Be³⁺ in a three-quarter ball: Temple and Lehmann bounds

In atomic units, H = −½∇² − 4/r acts in the 3D continuum region r < 1, 0 < φ < 3π/2, with ψ = 0 at r = 1 and ψ = 0 on the flat part of the boundary. The wave function is regular at r = 0. Enclose E, the lowest level with the angular factor (sin θ)^(2/3) sin(2φ/3). Levels are counted within that sector.

Bounds, including intermediate ones, are rounded outwards (lower ones down, upper ones up). Gaps and percentages come from the printed numbers.

If E < ρ ≤ E₂, the second level, then (H − E)(H − ρ) ≥ 0. That gives Temple's E ≥ ⟨H⟩ − variance/(ρ − ⟨H⟩) whenever ⟨H⟩ < ρ. Removing the wall at r = 1 lowers every level, to the Coulomb level n = 2/3 + 2 = 8/3, so E₂ ≥ −4²/(2·(8/3)²) = −1.125. A share 0.33 of the kinetic energy holds −4/r above its level n = 5/3, −2.88/0.33. The other 0.67 sees the empty cavity, whose second level exceeds 26.31, so E₂ ≥ 0.67·26.31 − 2.88/0.33 ≥ 8.900. The tangent 4/r ≤ (5/9)/r² + 36/5 turns the empty cavity's Bessel order 7/6 into 1/2. That function's second positive zero exceeds 6.283, so E₂ ≥ 6.283²/2 − 36/5 ≥ 12.53. Rounding down, take ρ = 12.

The angular factor is an eigenfunction of the angular Laplacian with eigenvalue −10/9. Put r = x and write the radial function as r^(2/3) f(x). On 0 < x < 1,
  Hf = [−3x f″ − 10f′ − 24f]/(6x).
The measure is x^(10/3) dx, and f needs f(1) = 0. The first three basis functions are
  f₁ = 1 − x,  Hf₁ = −(7/3)/x + 4
  f₂ = x − x²,  Hf₂ = −(5/3)/x + 1/3 + 4x
  f₃ = x² − x³,  Hf₃ = −13/3 + 4x + 4x²
i, j | ⟨fᵢ, fⱼ⟩ | ⟨fᵢ, Hfⱼ⟩ | ⟨Hfᵢ, Hfⱼ⟩
1, 1 | 27/1976 | 3/260 | 83/195
1, 2 | 27/3344 | 69/3952 | 229/390
2, 2 | 27/5225 | 519/21736 | 8633/10374
1, 3 | 27/5225 | 3/176 | 9719/14820
2, 3 | 27/7700 | 177/7600 | 31415/32604
3, 3 | 27/10850 | 69/2926 | 36667/31350

Alone, f₁ has ⟨H⟩ = 38/45 ≈ 0.84 and variance 30.44. Subtracting 30.44/11.16 ≈ 2.73 gives E ≥ −1.89.
The 2×2 secular equation 15795ε² − 303138ε − 85525 = 0 has roots −0.27810 and 19.471 (rounded up), so E ≤ −0.27810. Lehmann's vector, which maximizes the Temple bound, is near
  f = 3f₁ − 2f₂ = 3 − 5x + 2x²,
  Hf = −(11/3)/x + 34/3 − 8x,
with ⟨H⟩ = −1840/8469 ≈ −0.217 and variance 2.377. Subtracting 2.377/12.22 ≈ 0.195 gives E ≥ −0.412.
The 3×3 secular equation 9477ε³ − 655290ε² + 7899255ε + 2687545 = 0 has roots −0.33109, 16.025 and 53.453 (rounded up), so E ≤ −0.33109. Lehmann's vector is near
  f = 9f₁ − 11f₂ + 4f₃ = 9 − 20x + 15x² − 4x³,
  Hf = −(8/3)/x + 15 − 28x + 16x²,
with ⟨H⟩ ≈ −0.329975 and variance 0.09970. Subtracting 0.09970/12.33 ≈ 0.008086 gives E ≥ −0.33807.

More polynomials close the gap, which is given relative to Δ = E₂ − E ≈ 16.2:
functions | Ritz upper | Temple with Ritz's vector | Lehmann lower | gap/Δ | seconds
1 | 0.9 | −1.9 | −1.9 | 0.17 | 0.002
2 | −0.27 | −0.58 | −0.41 | 0.0086 | 0.002
3 | −0.3310 | −0.3427 | −0.3380 | 4.3e-4 | 0.003
4 | −0.332007 | −0.332166 | −0.332094 | 5.4e-6 | 0.004
6 | −0.3320141139 | −0.3320141181 | −0.3320141161 | 1.4e-10 | 0.006

The lower bound that each floor gives, with three functions (the last is min Hψ/ψ for a polynomial with one node):
floor | ρ | Lehmann
free atom | −1.125 | no bound
shared kinetic energy | 8.9 | −0.34078
inverse-square tangent | 12.53 | −0.33756
local energy | 15.8 | −0.33423
At ρ = 12, raising the lower bound from −0.3380 to −0.3320141161 closes 86% of the 3-function gap.

Local-energy bounds on the same level as the outer wall moves:
outer wall's r | lower | upper
0.7 | 4.891 | 4.892
0.9 | 0.736 | 0.737
1 | −0.333 | −0.332
1.3 | −1.925 | −1.924
The level crosses zero between r = 0.9 and 1.